Partition function of an Ising ferromagnet on a wheel of 12 spokes

Spins σ = ±1 on sites a to m have H = −ΣJσσ′ over 24 bonds.
J = 1: ab, ac, ad, ae, af, ag, ah, ai, aj, ak, al, am, bc, bm, cd, de, ef, fg, gh, hi, ij, jk, kl, lm
Bound ln Z at kT = 3.

Bounds are rounded outwards (lower ones down, upper ones up), and the gaps between them come from the printed numbers.

As a trial state, keep only the tree ab, ac, ad, ae, af, ag, ah, ai, aj, ak, al, am. Correlations multiply along it, with t = tanh(1/3) = 0.3215, so the other bonds' J⟨σσ⟩ are: bc via a, t²; bm via a, t²; cd via a, t²; de via a, t²; ef via a, t²; fg via a, t²; gh via a, t²; hi via a, t²; ij via a, t²; jk via a, t²; kl via a, t²; lm via a, t². Gibbs–Bogoliubov adds (12t²)/T to 13 ln 2 + 12 ln cosh(1/3), so ln Z ≥ 10.079. Retuning the tree's correlations gives 10.548, with am moving most, to 0.64.

If a random tree contains each bond with probability ρ, then H is the mean of tree models with couplings J/ρ, and convexity bounds ln Z from above. With the two trees
ad, ae, ag, ai, aj, am, bc, bm, ef, gh, jk, kl
ab, ac, af, ah, ak, al, cd, de, fg, hi, ij, lm
equally likely, ln Z ≤ 13 ln 2 + 12 ln cosh(2/3) ≤ 11.501. Over all 103,680 spanning trees, ρ is the effective resistance: 161/360 on ab, ac, ad, ae, af, ag, ah, ai, aj, ak, al, am; 199/360 on bc, bm, cd, de, ef, fg, gh, hi, ij, jk, kl, lm. That gives 11.521.

Any n sites can hold Σρ ≤ n − 1, and within that limit the best ρ evens out |J|/ρ. The densest part is the whole graph, with Σ|J| = 24 for twelve tree bonds. So ln Z ≤ 13 ln 2 + 12 ln cosh(2/3) ≤ 11.501, whatever the signs.

Splitting Z by the relative signs of some spins merges them into one, which feels the sum of their fields. Each line bounds one branch's ln Z with its own best ρ, after any constant ΣJσσ′/T among the merged spins.
a = b: field 2c + d + e + f + g + h + i + j + k + l + 2m; 1/3 + 12 ln 2 + 11 ln cosh(23/33) ≤ 11.131
a = −b: field d + e + f + g + h + i + j + k + l; −1/3 + 12 ln 2 + 9 ln cosh(17/27) + 2 ln cosh(1/3) ≤ 9.771
a = b = h: field 2c + d + e + f + 2g + 2i + j + k + l + 2m; 2/3 + 11 ln 2 + 10 ln cosh(11/15) ≤ 10.769
a = b = −h: field 2c + d + e + f + j + k + l + 2m; 11 ln 2 + 8 ln cosh(2/3) + 2 ln cosh(1/3) ≤ 9.394
a = −b = h: field d + e + f + 2g + 2i + j + k + l; 11 ln 2 + 8 ln cosh(2/3) + 2 ln cosh(1/3) ≤ 9.394
a = −b = −h: field d + e + f + j + k + l; −2/3 + 11 ln 2 + 6 ln cosh(5/9) + 4 ln cosh(1/3) ≤ 8.059
a = b = h = e: field 2c + 2d + 2f + 2g + 2i + j + k + l + 2m; 1 + 10 ln 2 + 4 ln cosh(5/6) + 5 ln cosh(11/15) ≤ 10.4231
a = b = h = −e: field 2c + 2g + 2i + j + k + l + 2m; 1/3 + 10 ln 2 + 5 ln cosh(11/15) + 2 ln cosh(2/3) + 2 ln cosh(1/3) ≤ 9.0278
a = b = −h = e: field 2c + 2d + 2f + j + k + l + 2m; 1/3 + 10 ln 2 + 2 ln cosh(5/6) + 5 ln cosh(2/3) + 2 ln cosh(1/3) ≤ 9.0378
a = b = −h = −e: field 2c + j + k + l + 2m; −1/3 + 10 ln 2 + 5 ln cosh(2/3) + 3 ln cosh(1/3) ≤ 7.7993
a = −b = h = e: field 2d + 2f + 2g + 2i + j + k + l; 1/3 + 10 ln 2 + 2 ln cosh(5/6) + 5 ln cosh(2/3) + 2 ln cosh(1/3) ≤ 9.0378
a = −b = h = −e: field 2g + 2i + j + k + l; −1/3 + 10 ln 2 + 5 ln cosh(2/3) + 3 ln cosh(1/3) ≤ 7.7993
a = −b = −h = e: field 2d + 2f + j + k + l; −1/3 + 10 ln 2 + 2 ln cosh(2/3) + 3 ln cosh(5/9) + 4 ln cosh(1/3) ≤ 7.6723
a = −b = −h = −e: field j + k + l; −1 + 10 ln 2 + 3 ln cosh(5/9) + 4 ln cosh(1/3) ≤ 6.5907
The table sums Z over these branches and those of further splits, giving each its own retuned tree for the lower bound. The spins are picked greedily for the upper bound, in an untimed search. Gaps are relative to ln Z − 13 ln 2, which by enumeration is 1.848.
spins merged | ln Z ≥ | ln Z ≤ | gap | time
ab | 10.618 | 11.360 | 40% | 0.07 s
abh | 10.687 | 11.222 | 29% | 0.2 s
abhe | 10.753 | 11.106 | 19% | 0.3 s
abhek | 10.818 | 10.990 | 9.3% | 0.3 s
abhekc | 10.828 | 10.957 | 7.0% | 0.5 s
abhekci | 10.838 | 10.924 | 4.7% | 0.8 s
abhekcif | 10.848 | 10.892 | 2.4% | 0.9 s

Of twelve rings of 3 bonds, none is frustrated; of twelve rings of 4 bonds, none is frustrated. Enumeration gives the levels −24 (×2), −18 (×24), −16 (×24), −14 (×24), … and ln Z = 10.859. Bethe's choice ρ = 1 gives 10.320, which the bounds already show to be too low. At other temperatures, without branching, ln Z is bounded as follows.
T | tree ≥ | exact | reweighted ≤
12 | 9.06 | 9.10 | 9.18
6 | 9.25 | 9.41 | 9.67
3/2 | 16.92 | 16.98 | 17.50
3/4 | 32.69 | 32.70 | 32.76